Shooting with a truncated series for a quadratic-plus-quartic potential in five dimensions

(a) A particle in five dimensions has H = −∇² + V with V = r⁴/5 + 2r² (ħ²/2m = 1). E₀ is its lowest energy. Enclose E₀ with a few terms of a Taylor series.
(b) E₀ is its lowest energy with angular momentum ℓ = 3. The rest is as in (a).

Bounds are rounded outwards (lower ones down, upper ones up). Gaps and percentages come from the rounded numbers as printed.

(a) The ground state has no node, so work among radial states. Here ∇²ψ = ψ″ + 4ψ′/r, with weight r⁴.

Solve (H − E)Pφ = 0 by a series P = Σcₙrⁿ with c₀ = 1, and cut it off, leaving (H − E)Pφ = Rφ. If P > 0 and R ≥ 0, Barta's inequality gives E₀ ≥ E. If R ≤ 0 up to a first zero of P, then Pφ cut off there is a trial state, and E₀ ≤ E.

With E = 23/3 and φ = e^(−r²/2), n(n + 3)cₙ = (2n − 20/3)cₙ₋₂ + cₙ₋₄ + (1/5)cₙ₋₆. So c₂ = (−8/3)/10 = −4/15 and c₄ = (−16/45 + 1)/28 = 29/1260. Stopping there,
  P = 29r⁴/1260 − 4r²/15 + 1 = (4/225)(r² − 15/2)² + 11r⁴/2100 > 0
  R = 29r⁸/6300 − 191r⁶/6300 + 53r⁴/945 = (29/6300)r⁴(r² − 191/58)² + 1931r⁴/313200 ≥ 0
so E₀ ≥ 23/3 > 7.66.

With E = 8 and φ = e^(−3r²/4), n(n + 3)cₙ = (3n − 13/2)cₙ₋₂ − (1/4)cₙ₋₄ + (1/5)cₙ₋₆. So c₂ = (−1/2)/10 = −1/20 and c₄ = (−11/40 − 1/4)/28 = −3/160. Stopping there,
  P(3) = 1 − 9/20 − 243/160 < 0
  −R = 3r⁸/800 + 17r⁶/3200 + r⁴/320 ≥ 0 up to r = 3
so E₀ ≤ 8.

So 7.66 ≤ E₀ ≤ 8.00, a gap of 4.4% of the zero-point energy. Numerically (uncertified) E₀ ≈ 7.790. On the same scale the lower bound misses it by 1.7%, and the upper by 2.7%.

(b) Writing ψ = r³Yf(r), with Y a spherical harmonic, makes f a radial function in 11 dimensions, with ∇²f = f″ + 10f′/r and weight r¹⁰.

With E = 35/2 and φ = e^(−r²), n(n + 9)cₙ = (4n − 7/2)cₙ₋₂ − 2cₙ₋₄ + (1/5)cₙ₋₆. So c₂ = (9/2)/22 = 9/44 and c₄ = (225/88 − 2)/52 = 49/4576. Stopping there,
  P = 49r⁴/4576 + 9r²/44 + 1 > 0
  R = 49r⁸/22880 + 223r⁶/11440 + 477r⁴/45760 ≥ 0
so E₀ ≥ 35/2 = 17.5.

With E = 20 and φ = e^(−r²), n(n + 9)cₙ = (4n − 6)cₙ₋₂ − 2cₙ₋₄ + (1/5)cₙ₋₆. So c₂ = 2/22 = 1/11 and c₄ = (10/11 − 2)/52 = −3/143. Stopping there,
  P(4) = 1 + 16/11 − 768/143 < 0
  −R = 3r⁸/715 − 43r⁶/715 + 257r⁴/715 = (3/715)r⁴(r² − 43/6)² + 19r⁴/132 ≥ 0 up to r = 4
so E₀ ≤ 20.

So 17.50 ≤ E₀ ≤ 20.00, a gap of 14% of the height above the bottom of the well. Numerically (uncertified) E₀ ≈ 18.195. On the same scale the lower bound misses it by 3.8%, and the upper by 9.9%.